Rydberg blockade on a king's graph with vacancies (19 atoms), at detuning Δ = 6

19 atoms sit on a square grid of spacing 1 (dots are empty):
  1  2  3  .  4  5
  6  .  7  .  8  9
 10 11 12  . 13 14
 15 16 17 18 19  .
A radius of 1.6 blockades 38 pairs. No such pair may be doubly excited. In units of half the Rabi frequency, H = −Σ σˣᵢ − Δk on the allowed configurations, where k counts excited atoms and Δ = 6. Bound the lowest energy E₀.

Bounds, including those on Hψ/ψ, ⟨k⟩ and the cliques' levels, are rounded outwards (lower ones down, upper ones up). Widths come from the printed bounds.

Keeping the blockade only inside the cliques {1,2,6}, {3,7}, {4,5,8,9}, {10,11,15,16}, {12,17,18}, {13,14,19} enlarges the space, which can only lower the energy. Each clique is then a superatom whose drive grows as √size, with lowest level −(6 + √(36 + 4×4))/2 > −6.606, −(6 + √(36 + 4×3))/2 > −6.465 and −(6 + √(36 + 4×2))/2 > −6.317, so E₀ ≥ −2×6.606 − 3×6.465 − 6.317 = −38.924.

Off-diagonal elements are ≤ 0, so E₀ ≥ min Hψ/ψ for any ψ > 0 (Barta). The N(k) configurations with k excitations leave at most F(k) atoms free to be excited. Take ψ = 1.65ᵏ. Then Hψ/ψ (last column) is lowest for an excited set that leaves the most free:
k | N | such a set | its free atoms | F | −k/1.65 − 6k − 1.65F ≥
0 | 1 | {} | {1…19} | 19 | −31.35
1 | 19 | {1} | {3,4,5,7…19} | 16 | −33.01
2 | 133 | {1,3} | {4,5,8…19} | 14 | −36.32
3 | 427 | {1,3,4} | {10…19} | 10 | −36.32
4 | 646 | {1,3,4,14} | {10,11,12,15,16,17,18} | 7 | −37.98
5 | 424 | {1,3,4,14,18} | {10,11,15,16} | 4 | −39.64
6 | 94 | {1,3,4,10,12,13} | {} | 0 | −39.64
So this ψ gives E₀ ≥ −39.64. From above, ψ = 4.4ᵏ weights the rows by N×19.36ᵏ, mostly k = 4 (1.46%), k = 5 (18.61%) and k = 6 (79.87%). The unrounded weights give ⟨k⟩ ≥ 5.783, so E₀ ≤ −(6 + 2/4.4)⟨k⟩ ≤ −37.32.

Now let ψ be any function of k. Barta gives E₀ ≥ −39.49 if every ratio r(k) = ψ(k+1)/ψ(k) has F(k)r(k) ≤ 39.49 − 6k − k/r(k−1). Rounding each down:
  r(0) = 39.49/19 → 2.078
  r(1) = (39.49 − 6 − 1/2.078)/16 → 2.063
  r(2) = (39.49 − 12 − 2/2.063)/14 → 1.894
  r(3) = (39.49 − 18 − 3/1.894)/10 → 1.99
  r(4) = (39.49 − 24 − 4/1.99)/7 → 1.925
  r(5) = (39.49 − 30 − 5/1.925)/4 → 1.723
and finally 39.49 − 36 − 6/1.723 ≈ 0.0077 ≥ 0. This is a tridiagonal eigenproblem with squared off-diagonals (k+1)F(k) = 19, 32, 42, 40, 35, 24. Rayleigh's upper bound replaces F(k) by its mean (k+1)N(k+1)/N(k), giving 19, 2²×133/19 ≈ 28.0, 3²×427/133 ≈ 28.9, 4²×646/427 ≈ 24.2, 5²×424/646 ≈ 16.4, 6²×94/424 ≈ 7.98.

Barta's and Rayleigh's bounds, each optimized separately, with parameters counted after symmetry and widths relative to the 1.9927 that driving provably gains below −36:
  ψ(k), from the two tridiagonal eigenvalues (6 parameters): [−39.4848, −37.3368], 108%
  a factor per excited atom (17 parameters, 0.2 s): [−38.7555, −37.9043], 43%
  × a function of k (22 parameters, 0.1 s): [−38.7214, −37.9046], 41%
  × a factor per free atom (35 parameters, 0.7 s): [−38.0834, −37.9872], 4.8%
  × pair factors at distance 2 in the blockade graph (59 parameters, 1 s): [−38.0593, −37.9876], 3.6%
  eigenvector (all 1744 configurations): [−37.9928, −37.9927]

Eigenvectors also give E₀ ≥ −36.5705 at Δ = 5.75 and −39.4206 at 6.25. By concavity in Δ, the ground state's ⟨k⟩ lies between 4(37.9927 − 36.5705) = 5.6888 and 4(39.4206 − 37.9927) = 5.7116. So a measurement finds one of the 94 maximum independent sets with probability ≥ ⟨k⟩ − 5 ≥ 0.6888 (numerically 0.74).